Sturmian bounds for H₆⁵⁺ as a crossed double fork

Nucleus 1 (charge 1) is at (0,0,1.25); nucleus 2 (charge 1) is at (0,0,−1.25); nuclei 3,4 (charge 1) are at height z = 3.25, 1.25 from the z axis, at azimuths 0° and 180°; nuclei 5,6 (charge 1) are at height z = −3.25, 1.25 from the z axis, at azimuths 90° and 270°. They are held fixed. An electron in ℝ³, at distances r₁, …, r₆ from them, has H = −½Δ − 1/r₁ − … − 1/r₆ in atomic units. We enclose its ground energy E.

Bounds are rounded outwards (lower ones down, upper ones up), and the ratios Mv/v up for E's lower bound and down for its upper one. Gaps and percentages of −E come from the printed bounds.

The point group D₂d makes the sites within {1,2} and {3–6} equivalent. The table gives the distances Rᵢⱼ, the potential of the other charges Zⱼ, and ⟨H⟩ (rounded up) in each nucleus's own 1s orbital. Distances, overlaps and matrices are shown rounded, but used unrounded.
site | to 1 | to 2 | to 3 | to 4 | to 5 | to 6 | Σ Zⱼ/Rᵢⱼ | 1s energy
1 | 0 | 2.5 | 2.36 | 2.36 | 4.67 | 4.67 | 1.68 | −2.14
3 | 2.36 | 4.67 | 0 | 2.5 | 6.74 | 6.74 | 1.34 | −1.81
Site 1 gives E ≤ −2.14, and merging all 6 units of charge gives E ≥ −18.

In the inner product of −½Δ + k²/2, k/rᵢ = Σₙ Pᵢₙ/n, where Pᵢₙ projects on the n² Sturmians of shell n about site i (hydrogen orbitals, all with exponent k). So H ≥ −k²/2 exactly when K = Σ ZᵢPᵢₙ/n is at most k (Birman–Schwinger). Past shell N, replacing 1/n by 1/(N+1) raises K and gives a lower bound on E, while replacing it by 0 gives an upper bound. As Σₙ Pᵢₙ = 1, either leaves a finite matrix.

For N = 1, K ≤ 3 + ½Σ ZᵢPᵢ₁, and that sum's nonzero eigenvalues are those of Mᵢⱼ = S(Rᵢⱼ)Zⱼ, with the overlap S(R) = (1+kR)e^(−kR). For a positive v, the top one lies between the least and greatest (Mv)ᵢ/vᵢ (Collatz–Wielandt). At k = 3.55, S(2.36) = 0.0022, S(2.5) = 0.0014 and the rest are under 0.0005. With v = 1 the greatest ratio is 1.006. So K ≤ 3 + 1.006/2 ≤ 3.55, and E ≥ −6.30125.
For the upper bound, K ≥ Σ ZᵢPᵢ₁. At k = 1.37, S(2.36) = 0.167, S(2.5) = 0.144, S(4.67) = 0.012 and S(6.74) = 0.0010. Here are M, with its columns summed over equivalent sites, and a v:
M | 1,2 | 3–6 | v | Mv/v
1 | 1.144 | 0.359 | 3 | 1.383
3 | 0.179 | 1.146 | 2 | 1.415
So K reaches 1.383 ≥ 1.37, and E ≤ −0.93845.

More shells, with k tuned, give these bounds in interval arithmetic. Only functions invariant under D₂d are needed, as the ground state is positive.
N | functions | tail 6/(N+1) | lower | upper | gap/(−E) | time
1 | 2 | 3 | −6.14 | −0.96 | 230% | 10 ms
2 | 7 | 2 | −3.62 | −1.31 | 102% | 10 ms
3 | 17 | 3/2 | −2.77 | −1.63 | 51% | 9 ms
4 | 33 | 6/5 | −2.49 | −1.86 | 28% | 10 ms
6 | 90 | 6/7 | −2.31 | −2.13 | 8.0% | 20 ms
8 | 190 | 2/3 | −2.275 | −2.222 | 2.3% | 50 ms
12 | 567 | 6/13 | −2.264 | −2.251 | 0.58% | 0.3 s
16 | 1260 | 6/17 | −2.2609 | −2.2552 | 0.25% | 2.2 s
18 | 1755 | 6/19 | −2.2603 | −2.2562 | 0.18% | 4.9 s
From N = 12 to 18 the gap falls like N^−2.8. The upper bound passes site 1's −2.14 by N = 8. An uncertified Ritz calculation in 294 Gaussians gives −2.2588.

A cut only misprices the weight beyond it. Here, uncertified, are the N = 18 trial state's weights ⟨Pᵢₙ⟩ in percent, the Gaussians' ⟨1/rᵢ⟩ = −∂E/∂Zᵢ, and the same derivative of the N = 2 lower bound.
site | n=1 | 2 | 3 | 4 | 5 | 6 | n>6 | ⟨1/rᵢ⟩ | at N=2
1 | 31.3 | 21.2 | 16.1 | 15.1 | 9.2 | 3.9 | 3.2 | 0.710 | 1.30
3 | 3.8 | 8.4 | 16.6 | 19.2 | 14.1 | 11.3 | 26.6 | 0.345 | 1.07
So ⟨−½Δ⟩ ≈ −2.259 + 2×0.710 + 4×0.345 ≈ 0.54. Cutting only some sites from 12 shells to 2 drops the lower bound from −2.264 to −3.213 for {3–6} (42% of −E) and −2.417 for {1,2} (6.8%).

Taking one nucleus away, with the others fixed, releases its repulsion less the rise in E:
removed | N | new E | repulsion lost | net energy released
1 | 12 | [−1.885, −1.870] | [1.6762, 1.6763] | [1.285, 1.306]
3 | 10 | [−2.023, −2.005] | [1.3350, 1.3351] | [1.079, 1.102]
Losing nucleus 1 provably releases most among these.